TM gap above band 2 of a rectangular photonic crystal of round rods, with plane group p2mg

Light in the plane of an infinite crystal obeys −∇²E = (2πν)² εE, for the field perpendicular to the plane, where ν is 1 over the vacuum wavelength. The cell is spanned by perpendicular vectors of lengths 1 and 1.5. With centres in fractional coordinates, ε = 12 in discs of radius 0.04 centred at (0, 0) and (1/2, 0); ε = 12 in discs of radius 0.09 centred at (1/4, 0.3) and (3/4, 0.7); and ε = 1 elsewhere. Bound max ν₂(k) and min ν₃(k) over the Brillouin zone.

Bounds, including that on |k|, are rounded outwards (lower ones down, upper ones up). So are the percentages that bound gap/midgap, which come from the printed bounds on ν.

Wave vectors are listed in the reciprocal basis, so exp(2πi G·r) is periodic for integers G = (h, j), and |G|² = h² + (4/9)j². The discs fill f = 2×π×0.04²/1.5 ≈ 0.006702 and 2×π×0.09²/1.5 ≈ 0.03393 of the cell. So ε has mean 1.447 and Fourier coefficients 11 × Σ f F S, where F = 2J₁(x)/x at x = 2π|G| × radius, and S is the mean of exp(−2πi G·r) over the centres. These are the first few, with each entry calculated from unrounded values:

G | G² | x | F | S | coefficient
(0, 1) | 4/9 | 0.17, 0.38 | 0.996, 0.982 | 1, −0.309 | −0.040
(1, 0) | 1 | 0.25, 0.57 | 0.992, 0.961 | 0, 0 | 0
(1, 1) | 13/9 | 0.30, 0.68 | 0.989, 0.943 | 0, −0.951 | −0.335
(0, 2) | 16/9 | 0.34, 0.75 | 0.986, 0.931 | 1, −0.809 | −0.208
(1, 2) | 25/9 | 0.42, 0.94 | 0.978, 0.893 | 0, 0.588 | 0.196
(2, 0) | 4 | 0.50, 1.13 | 0.969, 0.848 | 1, −1 | −0.245
(0, 3) | 4 | 0.50, 1.13 | 0.969, 0.848 | 1, 0.809 | 0.328

Write [g] for a function's matrix in the kept plane waves. Ritz's method, with [ε], gives upper bounds. By Cauchy–Schwarz, multiplication by a positive g is at least the operator that is [1/g]⁻¹ on those waves and 0 on the rest. Apply that to g = c − ε, with a constant c > 12. The omitted waves then decouple and see ε = c. So replacing [ε] by c − [1/g]⁻¹ gives lower bounds, so long as each omitted wave has |k + G|² ≥ cν².

For example, at k = (0, 1/2) keep the two waves with |k + G|² = 1/9, the next having 1. The better standing wave puts 0.0406 + 0.0036 of its square in the discs, so ν₁² ≤ (1/9)/(0.0442×12 + 0.9558×1), or ν₁ ≤ 0.274. For ν = 0.227, c ≈ 19.41, and the replacement's larger eigenvalue is c − 1/(0.0442×0.13495 + 0.9558×0.054318) ≈ 2.133, at most |k|²/ν² ≈ 2.156. So ν₁ ≥ 0.227 there.

Symmetry and time reversal leave 1/4 of the zone, a quadrilateral with corners Γ = (0, 0), Y = (0, 1/2), X = (1/2, 0) and S = (1/2, 1/2). There |k| ≤ 0.601, so c = (least omitted |G| − 0.601)²/0.66², rounded down, serves up to ν = 0.66. Where a coarse search puts the edges:

waves | next G² | c | ν₂ at (1/4, 0) | ν₃ at (3/8, 1/2) | time
15 | 4 | 4.49 | ≤ 0.483, no lower bound | ≤ 0.584, no lower bound | 4 ms
47 | 97/9 | 16.5 | [0.396, 0.463] | [0.495, 0.568] | 11 ms
133 | 256/9 | 51.4 | [0.4480, 0.4541] | [0.5525, 0.5601] | 38 ms
349 | 676/9 | 149 | [0.4522, 0.4537] | [0.5575, 0.5589] | 0.3 s

With 349 waves, the symmetry points and corners have:

k | vacuum ν² | ν₂ | ν₃
Γ | 0, 4/9 (×2) | [0.447, 0.449] | [0.561, 0.564]
Y | 1/9 (×2), 1 (×2) | [0.274, 0.276] | [0.591, 0.594]
X | 1/4 (×2), 25/36 (×4) | [0.383, 0.385] | [0.617, 0.619]
S | 13/36 (×4) | [0.411, 0.413] | [0.559, 0.561]

The quadratic form is convex in k. So on a triangle, the top Ritz value in the centre's two lowest states is greatest at a corner, and bounds ν₂ from above. Five triangles give ν₂ ≤ 0.4827:

corners | its ν there
Γ, (0, 1/4), (1/4, 1/4) | 0.4743, 0.3941, 0.4221
Γ, X, (1/4, 1/4) | 0.4788, 0.4827, 0.4371
(0, 1/4), Y, (1/4, 1/4) | 0.3897, 0.2823, 0.4302
(1/4, 1/4), Y, S | 0.4267, 0.2894, 0.4750
(1/4, 1/4), X, S | 0.4660, 0.4298, 0.4538

For ν₃, take the lower-bound form, replace it by its tangent in k at the centre, and add a large penalty, of rank two, on its own two lowest states there. The least eigenvalue is then at most ν₃², and concave in k, so it's least at a corner. Five triangles give ν₃ ≥ 0.5038:

corners | its ν there
Γ, Y, (1/4, 1/4) | 0.5190, 0.5731, 0.5642
Γ, X, (1/4, 1/4) | 0.5211, 0.5122, 0.5617
(1/4, 1/4), Y, (1/4, 1/2) | 0.5638, 0.5807, 0.5721
(1/4, 1/4), (1/4, 1/2), S | 0.5667, 0.5681, 0.5038
(1/4, 1/4), X, S | 0.5429, 0.5778, 0.5061

Now bisect the worst cell repeatedly, each half keeping its parent's bound if that is better.

triangles | max ν₂ ≤ | min ν₃ ≥ | gap/midgap ≥ | time
2 + 2 | 0.5149 | 0.4179 | not proved | 0.2 s
5 + 5 | 0.4827 | 0.5038 | 4.2% | 0.5 s
20 + 20 | 0.4600 | 0.5472 | 17.3% | 2.2 s
80 + 80 | 0.4539 | 0.5525 | 19.5% | 9.6 s

So 0.4539 < ν < 0.5525 has no TM mode. Conversely ν₂ ≥ 0.4522 at (1/4, 0) and ν₃ ≤ 0.5537 at (7/16, 1/2), which encloses both edges and limits the ratio to 20.2%. Before rounding, the cutoff's uncertainty in those two levels makes up 92% of the enclosures' combined width. Those two Ritz states hold 75% and 26% of their electric energy where ε = 12.

TE modes fill this gap: band 2 runs from below 0.324 at Y to above 0.623 at Γ.

With 147 waves and other sizes:

radius | max ν₂ | min ν₃
0.025, 0.075 | [0.490, 0.502] | [0.575, 0.583]
0.035, 0.085 | [0.459, 0.469] | [0.556, 0.565]
0.045, 0.095 | [0.432, 0.441] | [0.532, 0.548]
0.055, 0.105 | [0.408, 0.417] | [0.501, 0.514]

Raising ε anywhere lowers every frequency, so 0.469 < ν < 0.532 stays free of TM modes even if each radius errs independently by up to 0.005.